A particle in a polyiamond of 40 triangles

·· ·· ·· ·· ·· ▲A ·· ·· ·· ·· ··
·· ▼B ▲C ▼D ▲E ▼F ▲G ·· ▲H ·· ··
▼I ▲J ▼K ▲L ▼M ▲N ▼O ▲P ▼Q ▲R ··
·· ▼S ▲T ▼U ▲V ▼W ▲X ▼Y ▲Z ▼a ▲b
·· ▲c ▼d ▲e ▼f ▲g ▼h ▲i ▼j ·· ··
▲k ▼l ·· ·· ·· ▼m ·· ▼n ·· ·· ··

These equilateral triangles of side 1 are joined along their common edges. Bound the lowest eigenvalue λ₁ of the continuum −∇² with hard walls. Which corners limit the accuracy?

Bounds are rounded outwards (lower ones down, upper ones up), and the tabulated levels μ are rounded down. Gaps come from the printed bounds.

The area is 10√3, so Faber–Krahn gives λ₁ ≥ 1.048. Along the three lattice directions, chord lengths ℓ are at most (6, 5, 5) in L, M and U; (5, 5, 4) in N, V, W and X; (5, 4, 4) in O, P, Y, f, g and h. Each chord costs at least π²/ℓ², |∇ψ|² is 2/3 of the three squared derivatives' sum, and no triangle, listed or not, has a smaller Σ1/ℓ² than the first, so λ₁ ≥ (2π²/3)(1/36 + 1/25 + 1/25) ≥ 0.7091.

Crouzeix–Raviart functions are linear on each triangle and match only at edge midpoints. Their lowest level μ obeys μu = 16u − 4s, where s sums u over the other edges of an edge's two triangles. By Collatz–Wielandt, the largest s/u for any positive u on the 48 inner edges bounds μ from below:

edge | u | s | s/u ≤
AF | 20 | 41 + 30 = 71 | 3.550
BC | 19 | 26 + 41 = 67 | 3.527
CD | 26 | 19 + 41 + 36 = 96 | 3.693
CK | 41 | 19 + 26 + 41 + 66 = 152 | 3.708
DE | 36 | 26 + 41 + 66 = 133 | 3.695
EF | 41 | 20 + 36 + 66 + 30 = 152 | 3.708
EM | 66 | 36 + 41 + 81 + 87 = 245 | 3.713
FG | 30 | 20 + 41 + 48 = 109 | 3.634
GO | 48 | 30 + 80 + 66 = 176 | 3.667
HQ | 20 | 48 + 24 = 72 | 3.600
IJ | 19 | 41 + 26 = 67 | 3.527
JK | 41 | 41 + 19 + 26 + 66 = 152 | 3.708
JS | 26 | 19 + 41 + 36 = 96 | 3.693
KL | 66 | 41 + 41 + 81 + 81 = 244 | 3.697
LM | 81 | 66 + 66 + 81 + 87 = 300 | 3.704
LU | 81 | 66 + 81 + 66 + 86 = 299 | 3.692
MN | 87 | 66 + 81 + 80 + 96 = 323 | 3.713
NO | 80 | 48 + 87 + 96 + 66 = 297 | 3.713
NW | 96 | 87 + 80 + 95 + 94 = 356 | 3.709
OP | 66 | 48 + 80 + 48 + 68 = 244 | 3.697
PQ | 48 | 20 + 66 + 68 + 24 = 178 | 3.709
PY | 68 | 66 + 48 + 80 + 58 = 252 | 3.706
QR | 24 | 20 + 48 + 20 = 88 | 3.667
Ra | 20 | 24 + 34 + 15 = 73 | 3.650
ST | 36 | 26 + 66 + 41 = 133 | 3.695
TU | 66 | 81 + 36 + 41 + 86 = 244 | 3.697
Td | 41 | 36 + 66 + 21 + 29 = 152 | 3.708
UV | 86 | 81 + 66 + 95 + 76 = 318 | 3.698
VW | 95 | 96 + 86 + 76 + 94 = 352 | 3.706
Vf | 76 | 86 + 95 + 44 + 57 = 282 | 3.711
WX | 94 | 96 + 95 + 80 + 76 = 347 | 3.692
XY | 80 | 68 + 94 + 76 + 58 = 296 | 3.700
Xh | 76 | 94 + 80 + 58 + 50 = 282 | 3.711
YZ | 58 | 68 + 80 + 34 + 33 = 215 | 3.707
Za | 34 | 20 + 58 + 33 + 15 = 126 | 3.706
Zj | 33 | 58 + 34 + 29 = 121 | 3.667
ab | 15 | 20 + 34 = 54 | 3.600
cd | 21 | 41 + 7 + 29 = 77 | 3.667
cl | 7 | 21 + 2 = 23 | 3.286
de | 29 | 41 + 21 + 44 = 106 | 3.656
ef | 44 | 76 + 29 + 57 = 162 | 3.682
fg | 57 | 76 + 44 + 58 + 31 = 209 | 3.667
gh | 58 | 76 + 57 + 31 + 50 = 214 | 3.690
gm | 31 | 57 + 58 = 115 | 3.710
hi | 50 | 76 + 58 + 29 + 22 = 185 | 3.700
ij | 29 | 33 + 50 + 22 = 105 | 3.621
in | 22 | 50 + 29 = 79 | 3.591
kl | 2 | 7 | 3.500

So μ ≥ 16 − 4×323/87 = 100/87, from MN. Liu's bound 1/λ₁ ≤ 1/μ + (0.1893h)² allows for what such functions miss on triangles of side h. With h = 1 it gives λ₁ ≥ 1.103. From above, take a continuous piecewise linear ψ with these values on the lattice with h = 1/2, where dots lie on the wall:

                         ·
                       ·   ·
     ·   ·   ·   ·   ·   2   ·       ·
       ·   2   5   7   7   5   ·   ·   ·
 ·   ·   ·   7  11  13  12   8   ·   2   ·
   ·   2   7  12  16  17  15  11   6   3   ·
     ·   5  11  16  19  19  16  12   7   3   ·
       ·   6  13  17  19  18  14  10   5   1   ·
         ·   7  12  14  15  13  10   5   ·   ·   ·
       ·   2   5   7   9   9   7   4   ·
     ·   0   ·   ·   ·   3   ·   2   ·
   ·   0   ·           ·   ·   ·   ·
 ·   ·   ·               ·       ·

With Σψ² = 6149 and Σψψ′ = 16785 over neighbouring pairs, λ₁ ≤ 32(18447 − 16785)/(18447 + 16785) ≤ 1.510. On finer meshes, the same two methods give:

h | edges | μ | lower | upper | gap/upper | time
1/2 | 216 | 1.325 | 1.309 | 1.499 | 13% | 10 ms
1/4 | 912 | 1.370 | 1.365 | 1.435 | 4.9% | 20 ms
1/8 | 3744 | 1.3874 | 1.386 | 1.413 | 1.9% | 70 ms
1/16 | 15168 | 1.3944 | 1.394 | 1.405 | 0.78% | 0.7 s (also bounding λ₂ to λ₅)

The finest mesh also proves λ₂ ≥ ρ = 2.94. For a normalized trial state u of energy Λ < ρ and a field σ with div σ = −Λu, let η² = ∫|σ − ∇u|². Lehmann–Goerisch gives 1/λ₁ ≤ 1/Λ + ρη²/(Λ²(ρ − Λ)).

degree | triangles | η² | lower | upper Λ | gap/upper | time
2 | 160 | 0.019 | 1.377 | 1.413 | 2.5% | 20 ms
4 | 160 | 0.00474 | 1.3932 | 1.4023 | 0.65% | 30 ms
2 | 304, graded | 0.0026 | 1.3966 | 1.4016 | 0.36% | 20 ms
4 | 448, graded | 2.24×10⁻⁵ | 1.399249 | 1.3992925 | 0.0031% | 60 ms

At a corner of angle θ, ψ grows as r to the power 180°/θ. With degree 4 and no grading, the small triangles that touch singular corners hold these shares of η²:

corner shared by | angle | exponent | share
GHOPQ | 300° | 3/5 | 39.0%
ghimn | 300° | 3/5 | 27.6%
BCIJK | 300° | 3/5 | 18.6%
efgm | 240° | 3/4 | 5.2%
ADEF | 240° | 3/4 | 3.3%
STcd | 240° | 3/4 | 3.2%
Zabj | 240° | 3/4 | 1.9%
cdel | 240° | 3/4 | 0.8%
kl | 120° | 3/2 | <0.1%

The rest of the mesh holds 0.4%.